Charge transfer with six strictly correlated electrons on 11 sites of a simple cubic lattice

A finite lattice model has six electrons, at most one per site. The sites are A (0,0,0), B (0,1,0), C (1,1,0), D (0,0,1), E (0,1,1), F (3,0,0), G (4,0,0), H (3,1,0), J (4,1,0), K (4,2,0), L (4,1,1). The softened Coulomb pair energy 240/(r + 2) is rounded to w = 80, 70, 64, 60, 57, 48, 46, 45, 40, 39, 38, 37, 36 at squared distances r² = 1, 2, 3, 4, 5, 9, 10, 11, 16, 17, 18, 20, 21. For 0 ≤ x ≤ 0.8 the mean occupations are ρ = A 0.3, B 0.3, C 0.4, D 0.2 + x, E 0.2 + x, F 0.5, G 0.5, H 0.9 − x, J 1 − x, K 0.9, L 0.8. A plan is a mixture of configurations (lists of occupied sites) with these means, and V(x) is the least mean repulsion of any plan.

The pair energies are
   B  C  D  E  F  G  H  J  K  L
A 80 70 80 70 48 40 46 39 37 38
B    80 70 80 46 39 48 40 39 39
C       64 70 57 46 60 48 46 46
D          80 46 39 45 38 36 39
E             45 38 46 39 38 40
F                80 80 70 57 64
G                   70 80 60 70
H                      80 70 70
J                         80 80
K                            70

Lower bounds. For a potential u on the sites, let c be the least of repulsion minus summed u over the 462 configurations. Averaging over a plan gives V(x) ≥ c + Σ u_i ρ_i(x), a line of slope u_D + u_E − u_H − u_J. Each u below is optimal at the stated x, and a configuration that attains c is in brackets.
1. At x = 0, u = (8, 12, 45, 0, 8, 94, 95, 125, 136, 92, 105) has c = 883 − 514 = 369 (ACGHJL) and Σuρ = 535.4 − 253x, so V ≥ 904.4 − 253x.
2. At x = 0.8, u = (1, 2, 10, 4, 4, 19, 4, 34, 27, 0, 12) has c = 779 − 31 = 748 (ACEGKL) and Σuρ = 85.2 − 53x, so V ≥ 833.2 − 53x.
3. Lines 1 and 2 cross at x ≈ 0.36, where u = (0, 10, 37, 3, 12, 49, 38, 71, 70, 30, 40) has c = 842 − 230 = 612 (ACEHJL) and Σuρ = 257.2 − 126x, so V ≥ 869.2 − 126x.
4. Lines 1 and 3 cross at x ≈ 0.28, where u = (8, 18, 45, 0, 9, 89, 81, 119, 121, 78, 91) has c = 839 − 422 = 417 (ACGHKL) and Σuρ = 483.7 − 231x, so V ≥ 900.7 − 231x.
5. Lines 2 and 3 cross at x ≈ 0.49, where u = (0, 10, 37, 3, 12, 42, 30, 61, 59, 27, 39) has c = 779 − 145 = 634 (ACEGKL) and Σuρ = 226.2 − 105x, so V ≥ 860.2 − 105x.
6. Lines 1 and 4 cross at x ≈ 0.17, where u = (8, 18, 45, 0, 9, 89, 90, 119, 130, 87, 100) has c = 839 − 449 = 390 (ACGHKL) and Σuρ = 512.5 − 240x, so V ≥ 902.5 − 240x.
7. Lines 3 and 5 cross at x ≈ 0.43, where u = (0, 10, 37, 3, 12, 49, 37, 68, 66, 27, 39) has c = 842 − 222 = 620 (ACEHJL) and Σuρ = 246.5 − 119x, so V ≥ 866.5 − 119x.
8. Lines 2 and 5 cross at x ≈ 0.52, where u = (0, 1, 11, 3, 3, 20, 5, 35, 30, 1, 13) has c = 779 − 33 = 746 (ACEGKL) and Σuρ = 91.2 − 59x, so V ≥ 837.2 − 59x.
9. Lines 1 and 6 cross at x ≈ 0.15, where u = (8, 13, 45, 0, 9, 94, 95, 124, 135, 92, 105) has c = 839 − 469 = 370 (ACGHKL) and Σuρ = 534 − 250x, so V ≥ 904 − 250x.
10. Lines 3 and 7 cross at x ≈ 0.39, where u = (0, 10, 37, 3, 12, 49, 37, 70, 68, 29, 39) has c = 842 − 226 = 616 (ACEHJL) and Σuρ = 252.1 − 123x, so V ≥ 868.1 − 123x.
11. Lines 2 and 8 cross at x ≈ 0.67, where u = (0, 1, 10, 3, 4, 19, 3, 34, 29, 2, 14) has c = 779 − 33 = 746 (ACEGKL) and Σuρ = 89.3 − 56x, so V ≥ 835.3 − 56x.
12. Lines 8 and 11 cross at x ≈ 0.63, where u = (0, 1, 11, 3, 4, 20, 4, 35, 30, 2, 14) has c = 779 − 35 = 744 (ACEGKL) and Σuρ = 92.6 − 58x, so V ≥ 836.6 − 58x.

Upper bounds. At both ends, and wherever the highest line changes, a plan attains it:
x = 0: 0.3 BFHJKL + 0.2 CDGHJK + 0.2 EFHJKL + 0.1 ACGHJL + 0.1 ACGJKL + 0.1 AGHJKL costs 0.3·933 + 0.2·862 + 0.2·929 + 0.1·883 + 0.1·850 + 0.1·930 = 904.4.
Lines 1 and 9, x = 0.4/3 = 2/15: 0.3 BFHJKL + 0.2 AEGHJK + 1/6 CDFJKL + 0.1 CDGHKL + 1/15 AEGHJL + 1/15 CDGJKL + 1/30 ACGHKL + 1/30 CEGHJL + 1/30 EFHJKL costs 0.3·933 + 0.2·833 + (1/6)·841 + 0.1·831 + (1/15)·846 + (1/15)·842 + (1/30)·839 + (1/30)·883 + (1/30)·929 = 2612/3.
Lines 9 and 6, x = 1.5/10 = 0.15: 0.3 BFHJKL + 0.2 AEGHJK + 0.15 CDFJKL + 0.15 CDGHKL + 0.1 AEGHJL + 0.05 CDGJKL + 0.05 CEFJKL costs 0.3·933 + 0.2·833 + 0.15·841 + 0.15·831 + 0.1·846 + 0.05·842 + 0.05·850 = 866.5.
Lines 6 and 4, x = 1.8/9 = 0.2: 0.2 AEGHJK + 0.2 BFHJKL + 0.2 CDGHKL + 0.1 AEGHJL + 0.1 BDFJKL + 0.1 CDFJKL + 0.1 CEFJKL costs 0.2·833 + 0.2·933 + 0.2·831 + 0.1·846 + 0.1·814 + 0.1·841 + 0.1·850 = 854.5.
Lines 4 and 3, x = 31.5/105 = 0.3: 0.2 AEGHJK + 0.2 BDFJKL + 0.2 CDGHKL + 0.2 CEFJKL + 0.1 AEGHKL + 0.1 BDFHJL costs 0.2·833 + 0.2·814 + 0.2·831 + 0.2·850 + 0.1·803 + 0.1·855 = 831.4.
Lines 3 and 10, x = 1.1/3 = 11/30: 0.3 AEGHKL + 2/15 BDFJKL + 2/15 CDEGJK + 2/15 CEFJKL + 0.1 BDFHJL + 1/15 BDFHJK + 1/15 CDFJKL + 1/15 CDGHKL costs 0.3·803 + (2/15)·814 + (2/15)·802 + (2/15)·850 + 0.1·855 + (1/15)·845 + (1/15)·841 + (1/15)·831 = 823.
Lines 10 and 7, x = 1.6/4 = 0.4: 0.3 AEGHKL + 0.2 BDFJKL + 0.1 BDFHJL + 0.1 CDEFJK + 0.1 CDEGJK + 0.1 CDGHKL + 0.1 CEFJKL costs 0.3·803 + 0.2·814 + 0.1·855 + 0.1·814 + 0.1·802 + 0.1·831 + 0.1·850 = 818.9.
Lines 7 and 5, x = 6.3/14 = 0.45: 0.3 AEGHKL + 0.25 BDFJKL + 0.15 CDEFJK + 0.1 CDEFJL + 0.05 BDGHKL + 0.05 CDEGJK + 0.05 CDGHKL + 0.05 CEGHKL costs 0.3·803 + 0.25·814 + 0.15·814 + 0.1·826 + 0.05·804 + 0.05·802 + 0.05·831 + 0.05·840 = 812.95.
Lines 5 and 8, x = 23/46 = 0.5: 0.3 AEGHKL + 0.2 BDFJKL + 0.2 CDEFJK + 0.1 BDGHKL + 0.1 CDEFJL + 0.1 CDEGKL costs 0.3·803 + 0.2·814 + 0.2·814 + 0.1·804 + 0.1·826 + 0.1·782 = 807.7.
Lines 8 and 12, x = 0.6: 0.3 CDEGKL + 0.2 AEGHKL + 0.1 ADEFJK + 0.1 BDEFJK + 0.1 BDFHKL + 0.1 BDFJKL + 0.1 CDEFJL costs 0.3·782 + 0.2·803 + 0.1·803 + 0.1·804 + 0.1·819 + 0.1·814 + 0.1·826 = 801.8.
Lines 12 and 11, x = 1.3/2 = 0.65: 0.4 CDEGKL + 0.15 ADEFJK + 0.1 AEGHKL + 0.1 BDEFJL + 0.1 BDFHKL + 0.05 AEFHKL + 0.05 BDEFJK + 0.05 BDFJKL costs 0.4·782 + 0.15·803 + 0.1·803 + 0.1·816 + 0.1·819 + 0.05·819 + 0.05·804 + 0.05·814 = 798.9.
Lines 11 and 2, x = 2.1/3 = 0.7: 0.4 CDEGKL + 0.1 ADEFJK + 0.1 ADEFKL + 0.1 AEGHKL + 0.1 BDEFJK + 0.1 BDEFJL + 0.1 BDFHKL costs 0.4·782 + 0.1·803 + 0.1·788 + 0.1·803 + 0.1·804 + 0.1·816 + 0.1·819 = 796.1.
x = 0.8: 0.4 CDEGKL + 0.2 ADEFKL + 0.1 ADEGHK + 0.1 BDEFJK + 0.1 BDEFJL + 0.1 BDEFKL costs 0.4·782 + 0.2·788 + 0.1·795 + 0.1·804 + 0.1·816 + 0.1·789 = 790.8.
Mixing neighbouring plans attains it in between, so V is exact throughout. Its greatest sag below its end-to-end chord is 30.4, and relative to that the largest gap was 33% with 2 lines, 7.9% with 3, 4.5% with 4, 2.9% with 5 to 7, 0.33% with 8 to 10 and 0.11% with 11.

At a kink two potentials are optimal, so their difference stops a combination of counts n from fluctuating:
x | slope | in every optimal plan
2/15 | −253 → −250 | n(BE) − n(HJ) = −1
0.15 | −250 → −240 | 2n(B) + n(ACDE) = 2
0.2 | −240 → −231 | n(GJKL) = 3
0.3 | −231 → −126 | 11n(DE) − 32n(F) − 35n(G) − 40n(HK) − 43n(JL) = −147, and also n(DE) = 1
11/30 | −126 → −123 | 2n(J) + n(GHKL) = 4
0.4 | −123 → −119 | n(HJK) = 2
0.45 | −119 → −105 | n(FGHJ) = 2
0.5 | −105 → −59 | 26n(AD) + 17n(BE) + 4n(F) + n(G) − 3n(J) = 44, and also n(AD) = 1
0.6 | −59 → −58 | n(EKL) − n(G) = 2
0.65 | −58 → −56 | n(CFGHJ) = 2
0.7 | −56 → −53 | n(ABDG) − 2n(JKL) = −2
For any bias b between −231 and −126, V(x) − bx is least at x = 0.3.